Second-order bounds on the dipole moment μ_z of methacrolein

Methacrolein, C₄H₆O, has the SMILES C=C(C)C=O, whose order numbers its heavy atoms. Its heavy atoms are held planar, with these (x, y, z) in Å and their images under x → −x: C1 (0, −1.06, −1.04), C2 (0, −0.06, −0.16), C3 (0, −0.22, 1.34), C4 (0, 1.33, −0.68), O5 (0, 2.32, 0.01), H on C1 (0, −2.11, −0.74), H on C1 (0, −0.87, −2.11), H on C3 (−0.88, 0.27, 1.78), H on C3 (0, −1.28, 1.63). The other hydrogens lie on the outer bisectors, with C–H = 1.09 Å. π means odd in x. Ĥ is the Coulomb Hamiltonian of 6 π electrons (32 more are frozen) in 6 orbitals: π₁² π₂² π₃² of Hartree–Fock (RHF) in cc-pVDZ, and the 3 virtual π combinations closest to the STO-3G space. Its rounded integrals define a finite-basis problem, not the continuum one. Energies are in Eh, with totals counted from E(RHF) = −229.822 Eh. The Fock levels are π₁ −0.583 (38% on C3), π₂ −0.522 (47% on O5), π₃ −0.382 (45% on C1), π₄ 0.182 (33% on C1), π₅ 0.350 (34% on C2) and π₆ 0.648 (47% each on C3 and H). Percentages are uncertified weights of orbitals on atoms (all H together) and, below, of vectors in excitations i → a of the RHF determinant (only the largest are listed).

ψ is the lowest of 175 ¹A′ states (in Cs), and A is the dipole moment μ_z, Σqz over all charges q, about the centre of nuclear charge (in D). Operators are projected on these states. Enclose ⟨A⟩ in ψ with a width quadratic in the error of the trial states φ: Ritz vectors in the Hartree–Fock determinant's Krylov spaces. A sharp floor under the second level may be used. Bounds are rounded outwards. Widths are taken from the printed bounds; other table entries, intermediate steps and diagnostics use unrounded values.

As exceptions, shares of the width and ratios quoted in the text come from the printed numbers. The bound s on the sine of φ's angle to ψ is rounded up.

The one-electron matrix of A has the rounded eigenvalues −9.08, −6.58, −0.33, 0.56, 2.95, 4.66, and the frozen electrons add 7.74. Filling the unrounded ones from either end with 3 pairs gives A₋ = −24.3 ≤ A ≤ A₊ = 24.1. The second ¹A′ level (33% π₃ → π₄), rounded down, is β = 0.321. A verified Cholesky factorization of Ĥ − β plus a rank-one term proves that only ψ lies below it (this step needs the whole matrix, and is not timed below). Let E and a be the means in φ, r = (Ĥ − E)φ, σ = ‖r‖ and f = (A − a)φ. By Temple and Eckart, the sine of φ's angle to ψ is at most s = σ/√(σ² + (β − E)²).

For x ⊥ φ, subtracting [Ĥ, |x⟩⟨φ| − |φ⟩⟨x|] from A leaves ⟨A⟩ unchanged since ψ is an eigenstate (the hypervirial theorem). In φ, the mean becomes a′ = a − 2⟨r, x⟩ and the spread ρ = ‖f − Kx‖, where K is Ĥ − E projected off φ. Splitting ψ along and across φ then puts ⟨A⟩ between a′ ∓ 2sρ + s²(A∓ − a′ ∓ 2σ‖x‖), and solving Kx ≈ f removes the term linear in s.

Krylov 6 has E = −0.0614 and σ = 0.006085, so s = 0.006085/√(0.006085² + 0.3824²) ≈ 0.0160. It has a = −0.9058, ‖f‖ = 3.810 and ⟨r, f⟩ = −0.00457. On f, K has mean 0.56769 and root mean square 0.58782, so the best multiple is x = (0.56769/0.58782²) f = 1.64 f, with ρ = 3.810×√(1 − (0.56769/0.58782)²) ≈ 0.99. With x minimizing ρ among m vectors f, Kf, …:
m | ms | ρ | ‖x‖ | a′ | 2sρ | lower | upper
0 | – | 3.81 | 0 | −0.9058 | 0.121 | −1.04 | −0.77
1 | 0.2 | 0.988 | 6.26 | −0.8908 | 0.0314 | −0.929 | −0.853
2 | 1 | 0.349 | 7.10 | −0.8846 | 0.0111 | −0.902 | −0.867
4 | 2 | 0.109 | 7.29 | −0.8827 | 0.00347 | −0.893 | −0.872
8 | 3 | 0.00568 | 7.33 | −0.8821 | 0.000181 | −0.889 | −0.875
16 | 5 | 3.11×10⁻⁵ | 7.33 | −0.8821 | 9.88×10⁻⁷ | −0.889 | −0.875

At m = 8 the bounds are −0.8821 − 0.000181 − 0.000253×(23.42 + 0.089) and −0.8821 + 0.000181 + 0.000253×(24.98 + 0.089). The two terms in ρ are then 2.6% of the width, against 90% at m = 0. The last x is 46% π₃ → π₄, 22% π₃ → π₅ and 16% π₂ → π₅, and its largest contributions to a′ − a are 0.020 (π₃ → π₄), −0.0046 (π₂ → π₅) and 0.0034 (π₂ → π₄).

Diagonalization gives −0.8820361, from which these errors are counted. Each row uses the first m within 15% of its best width, and the last column divides its width by 0.271, the distance from RHF's −1.153 to the uncertified true −0.882 (A₋ or A₊ marks a bound no better than that):
φ | dimension | σ | s | error of a | of the last a′ | width at m = 0 | m used | lower | upper | relative width
RHF | 1 | 0.238 | 0.596 | −0.27 | 0.035 | 29 | 2 | −12 | 11 | 85
Krylov 2 | 2 | 0.102 | 0.264 | −0.22 | 0.013 | 7.7 | 4 | −2.8 | 1.1 | 14
Krylov 4 | 4 | 0.0225 | 0.0590 | −0.088 | 7.3×10⁻⁵ | 1.2 | 8 | −0.97 | −0.79 | 0.66
Krylov 6 | 6 | 0.00609 | 0.0160 | −0.024 | −0.00011 | 0.27 | 8 | −0.889 | −0.875 | 0.052
Krylov 8 | 8 | 0.00211 | 0.00551 | −0.0046 | −5.1×10⁻⁶ | 0.087 | 8 | −0.8829 | −0.8812 | 0.0063
Krylov 12 | 12 | 8.64×10⁻⁵ | 0.000226 | −0.00018 | <10⁻⁸ | 0.0036 | 16 | −0.8820373 | −0.8820347 | 9.6×10⁻⁶

From Krylov 2 to Krylov 12, s falls 1200-fold, the plain width 2100-fold and the corrected one 1.5×10⁶-fold. The RHF value, −1.15297467, is first excluded by Krylov 4, and Krylov 12 proves that correlation in this space raises ⟨A⟩ by 0.2709373 to 0.2709400 D. ⟨A⟩ is negative, as Krylov 4 is the first to prove. Of the uncertified shift, 0.271, changes of occupation (chiefly π₁ −0.021, π₂ −0.051, π₃ −0.071, π₄ +0.085 and π₅ +0.047) supply 0.246. The other 0.025 is off-diagonal, A_pq times the density matrix, with its largest terms from π₁–π₂ (2×3.49×(−0.0181) ≈ −0.13), π₃–π₄ (2×1.87×0.0337 ≈ 0.13) and π₂–π₅ (2×1.52×0.0184 ≈ 0.056).

Changing C1–C2 from 1.33 Å (moving its two sides rigidly), with new orbitals, Krylov 12 gives:
C1–C2 | RHF | range | s | m | ρ | a′ | lower | upper
1.20 Å | −1.14 | [−23.9, 23.7] | 0.00019 | 16 | 1.1×10⁻⁵ | −0.8862214 | −0.8862223 | −0.8862206
1.50 Å | −1.17 | [−24.8, 24.7] | 0.00044 | 16 | 2.7×10⁻⁵ | −0.8576436 | −0.8576481 | −0.8576388
1.60 Å | −1.19 | [−25.1, 25] | 0.00066 | 16 | 4.6×10⁻⁵ | −0.831418 | −0.831429 | −0.831406

So ⟨A⟩ rises at each step from 1.20 Å to 1.60 Å.